Laser alignment of ethanethioic S-acid at 30 GW/cm²

Treat ethanethioic S-acid (SMILES CC(=O)S), with the dihedral O–C–S–H near 0°, as a rigid rotor with polarizabilities 9.52, 7.63 and 5.83 Å³ along its principal axes of inertia a, b and c (B3LYP/def2-SVPD), in a linearly polarized, nonresonant laser. With no angular momentum about the polarization, a state is a function of the polarization's direction n = (x, y, z) in that frame. In GHz, with L = −i n×∇ on the unit sphere, rounded rotational constants, a coupling of 0.3163 per Å³·GW/cm² and an isotropic shift dropped,

H = 9.85 L_x² + 4.85 L_y² + 3.32 L_z² − 35x² − 17.1y².

Ignoring nuclear spin, bound the ground level E, the distance δ to the lowest level that is odd under n → −n, and the alignment ⟨x²⟩. All claims are about this model, not about experiment.

Bounds, including derived ones, are rounded outwards (lower ones down, upper ones up). Percentages come from the printed numbers.

Write X = x², Y = y² and Z = z², so that X + Y + Z = 1. Since ‖(iL_x − w·yz)ψ‖² ≥ 0, L_x² ≥ w(Z − Y) − w²YZ for any real w, and cyclically for the other axes. The choices w = (−0.388, 1.96, −1.7) give

9.85 L_x² ≥ −3.8218(Z − Y) − 1.4828584YZ,
4.85 L_y² ≥ 9.506(X − Z) − 18.63176ZX,
3.32 L_z² ≥ −5.644(Y − X) − 9.5948XY,

so H ≥ U ≈ −19.85X − 18.922Y − 13.328Z − 1.483YZ − 18.632ZX − 9.595XY. A quadratic on a triangle is lowest at a corner, or at a stationary point of an edge or of the inside. The corners give −19.850, −18.922 and −13.328, and the stationary points −21.818 at (0.675, 0, 0.325) and −21.807 at (0.548, 0.452, 0). Hence E ≥ −21.82, where the potential alone gives −35.

The table shows what each square is worth, with the other w's optimized again. If the w's add to zero, U is the local energy of the exponential of a quadratic form, as in Barta's method. Slack is the distance to the best upper bound below, −20.32740445, relative to the zero-point energy 14.7.

choice | bound | slack
all three free | −21.82 | 10%
sum zero: (−0.338, 2, −1.662) | −21.85 | 10%
without 9.85 L_x² | −22.17 | 13%
without 4.85 L_y² | −25.98 | 38%
without 3.32 L_z² | −24.13 | 26%

Here the third free parameter gains almost nothing over Barta's form.

From above, a constant has energy −52.1/3, so E ≤ −17.36, too high by 20% of the zero-point energy. To converge, keep the spherical harmonics of one parity up to degree J (Ritz's upper bound), and among the rest replace the potential by −35. That lowers H and leaves only degree J + 2 coupled, while higher degrees lie above 3.32(J + 4)(J + 5) − 35.

J (even, odd) | E | odd level | δ | time
0, 1 | [−22.7, −17.3] | [−17.9, −16.2] | [−0.6, 6.5] | 9 ms
2, 3 | [−20.341, −20.261] | [−17.376, −17.364] | [2.885, 2.977] | 10 ms
4, 5 | [−20.32743, −20.32717] | [−17.374275, −17.374255] | [2.95289, 2.95318] | 10 ms
6, 7 | [−20.32740469, −20.32740445] | [−17.374272908, −17.374272895] | [2.95313, 2.95314] | 20 ms

This passes the three squares at J = 2. Without the laser δ would be 8.17, so it is now 0.36 of that. E is concave in the coefficient 35 of −x², with slope −⟨x²⟩. It is at least −20.16462 at 34.7 and −20.49092 at 35.3, and at most −20.3274 midway. So (−20.16462 + 20.3274)/0.3 ≤ ⟨x²⟩ ≤ (−20.3274 + 20.49092)/0.3, and the a axis of ethanethioic S-acid has 0.5426 ≤ ⟨x²⟩ ≤ 0.5451. The last Ritz state has means (0.544, 0.245, 0.211) for (X, Y, Z), uncertified.

Gaps and ratios use the printed bounds unless stated. Intermediate decimals and uncertified values are each rounded from full precision.